A moment hierarchy for spins 1/2 on an 18-site fragment of the face-centred cubic lattice

All 18 sites have spin s = 1/2. H = Σ J Sᵢ·Sⱼ over 33 bonds:
J = 1 on 1–2, 1–3, 1–5, 2–4, 2–5, 3–8, 3–10, 4–9, 4–12, 5–10, 5–12, 5–13, 5–14, 6–11, 6–13, 7–14, 7–15, 8–9, 8–10, 9–12, 10–12, 10–13, 10–16, 11–13, 12–14, 12–16, 13–14, 13–16, 14–15, 14–16, 16–17, 16–18, 17–18
It has 262,144 states and 48 site symmetries. Enclose its ground-state energy E₀.

Bounds are rounded outwards (lower ones down, upper ones up). Gaps and percentages come from the printed bounds.

Luttinger–Tisza. As a matrix, J + diag(μ) ⪰ 0 for μ = 2 on {1,2,3,4,8,9}, 3 on {5,10,12,13,14,16} and 1 on {6,7,11,15,17,18}. Then H + ½Σ μSᵢ² is a sum of squares, and E₀ ≥ −½Σ μ s(s+1) = −½(6×2×0.75 + 6×3×0.75 + 6×1×0.75) ≥ −13.5000. With s² instead, unentangled states have ⟨H⟩ ≥ −4.5000.

Or split H into solvable pieces and their symmetry images, and add up the minima. S(A) sums the spins on the sites A:
  0.5 S(1,2,5)² ≥ 0.5×(1/2)×(3/2) = 0.375; likewise S(3,8,10)² and S(4,9,12)²
  0.5 S(5,10,12)² ≥ 0.5×(1/2)×(3/2) = 0.375
  0.5 S(5,13,14)² ≥ 0.5×(1/2)×(3/2) = 0.375; likewise S(10,13,16)² and S(12,14,16)²
  0.5 S(6,11,13)² ≥ 0.5×(1/2)×(3/2) = 0.375; likewise S(7,14,15)² and S(16,17,18)²
  S₁·S₃ ≥ −(1/2)×(1/2 + 1) = −0.75; likewise S₂·S₄ and S₈·S₉
Subtract the squares' s(s+1) terms, 15×0.75 = 11.25. So E₀ ≥ 3×0.375 + 0.375 + 3×0.375 + 3×0.375 − 3×0.75 − 11.25 = −9.75. Luttinger–Tisza's optimum would make 0.5 S(1,2,5)² ≈ 0.00, below its minimum.

From above, couple spins of sizes a and b to c (a ⊗ b → c), step by step. In a coupled state Sᵢ acts as gᵢS(A) (projection theorem), with g = 1 at first. Joining A to B adds the energy K times the product S(A)·S(B), where K = Σ J gᵢgⱼ over the bonds between them:
  Align S(1,4) to 1: g = 1/2.
  Align S(3,9) to 1: g = 1/2.
  Align S(5,16) to 1: g = 1/2.
  Align S(10,14) to 1: g = 1/2.
  Align S(12,13) to 1: g = 1/2.
  S₁₇ with S₁₈, 1/2 ⊗ 1/2 → 0: product (0 − 0.75 − 0.75)/2 = −0.75, K = 1, energy −0.75.
  S(1,4) with S₂, 1 ⊗ 1/2 → 1/2: product (0.75 − 2 − 0.75)/2 = −1, K = 2×1×(1/2) = 1, energy −1; g scales by (2 − 1)/0.75 = 4/3 and −1/3.
  S(3,9) with S₈, 1 ⊗ 1/2 → 1/2: product (0.75 − 2 − 0.75)/2 = −1, K = 2×1×(1/2) = 1, energy −1; g scales by (2 − 1)/0.75 = 4/3 and −1/3.
  S(1,2,4) with S(3,8,9), 1/2 ⊗ 1/2 → 0: product (0 − 0.75 − 0.75)/2 = −0.75, K = 2×1×(2/3)×(2/3) = 8/9, energy −2/3.
  S₆ with S₁₁, 1/2 ⊗ 1/2 → 0: product (0 − 0.75 − 0.75)/2 = −0.75, K = 1, energy −0.75.
  S₇ with S₁₅, 1/2 ⊗ 1/2 → 0: product (0 − 0.75 − 0.75)/2 = −0.75, K = 1, energy −0.75.
  S(5,16) with S(12,13), 1 ⊗ 1 → 1: product (2 − 2 − 2)/2 = −1, K = 4×1×(1/2)×(1/2) = 1, energy −1; g scales by 1/2 and 1/2.
  S(5,12,13,16) with S(10,14), 1 ⊗ 1 → 0: product (0 − 2 − 2)/2 = −2, K = 8×1×(1/4)×(1/2) = 1, energy −2.
So E₀ ≤ −3×0.75 − 3×1 − 2/3 − 2 = −95/12, with S = 0.

Matrix-product states of spin 0 keeping 10 and 16 multiplets (0.7 s) certify E₀ ≤ −8.3996 and −8.3996. From below, minimize ⟨H⟩ over moments that obey ⟨O†O⟩ ≥ 0 for O in a growing span of operators, and two commutator conditions that any ground state meets. Quadratics are Sᵢ·Sⱼ, Sᵢ×Sⱼ and the symmetric traceless tensors SᵢᵃSⱼᵇ. Gaps are relative to the best trial energy, −8.3996:
  the identity and the 18 spins, which is Luttinger–Tisza with the best μ (23 moments, <0.1 s): E₀ ≥ −13.5000, gap 61%
  + quadratics on the 33 bonds (193 moments, 0.1 s): E₀ ≥ −8.6791, gap 3.3%
  + quadratics on 90 pairs within distance 2 (646 moments, 0.9 s): E₀ ≥ −8.5128, gap 1.3%
  + quadratics on all 153 pairs (837 moments, 2 s): E₀ ≥ −8.4671, gap 0.80%
  + ⟨[H, Sᵢ·Sⱼ×Sₖ]⟩ = 0 (837 moments, 2 s): E₀ ≥ −8.4523, gap 0.63%
  + ⟨[O†, [H, O]]⟩ ≥ 0 (837 moments, 6 s): E₀ ≥ −8.4432, gap 0.52%
  + Sᵢ(Sⱼ·Sₖ) and Sᵢ·Sⱼ×Sₖ on connected sites (2820 moments, 19 s): E₀ ≥ −8.4034, gap 0.045%
So −0.46686 ≤ E₀/18 ≤ −0.46664. Entanglement gains at least −4.5 + 8.3996 = 3.8996, and the enclosure's width, 0.0038, is 0.097% of that.

The quadratics gain 5.0329 in reaching −8.4671. That bound falls to −8.5348 (1% of the gain lost) without Sᵢ·Sⱼ, falls to −8.5209 (1% of the gain lost) without Sᵢ×Sⱼ and falls to −8.4819 (under 1% of the gain lost) without the tensors.

Uncertified mean ⟨Sᵢ·Sⱼ⟩ in the last relaxation (trial state in brackets), for 60 of the 153 pairs:
  distance 1: −0.218 (−0.216) on 3 pairs like 1–2, −0.589 (−0.590) on 3 pairs like 1–3, −0.158 (−0.158) on 6 pairs like 1–5, −0.210 (−0.209) on 3 pairs like 5–10, −0.235 (−0.235) on 6 pairs like 5–13, −0.750 (−0.750) on 3 pairs like 6–11, 0.000 (0.000) on 6 pairs like 6–13
  distance 2: 0.132 (0.131) on 6 pairs like 1–4
  distance 3: 0.000 (0.000) on 12 pairs like 1–6
  distance 4: 0.000 (0.000) on 12 pairs like 1–17
The pieces' gap of 16% arises as the trial state's unrounded correlations give 0.5 S(1,2,5)² ≈ 0.59 against 0.375, 0.5 S(5,10,12)² ≈ 0.50 against 0.375, 0.5 S(5,13,14)² ≈ 0.41 against 0.375 and S₁·S₃ ≈ −0.59 against −0.75. Any other piece is within 0.01 of its minimum.

With ⟨H⟩ at most the trial energy, quadratics and commutators certify that in any ground state ⟨Sᵢ·Sⱼ⟩, averaged over the 6 pairs like 6–13, is in [−0.037, 0.001], which leaves its sign open. Likewise S(S+1) ≤ 0.7, so the total spin is 0.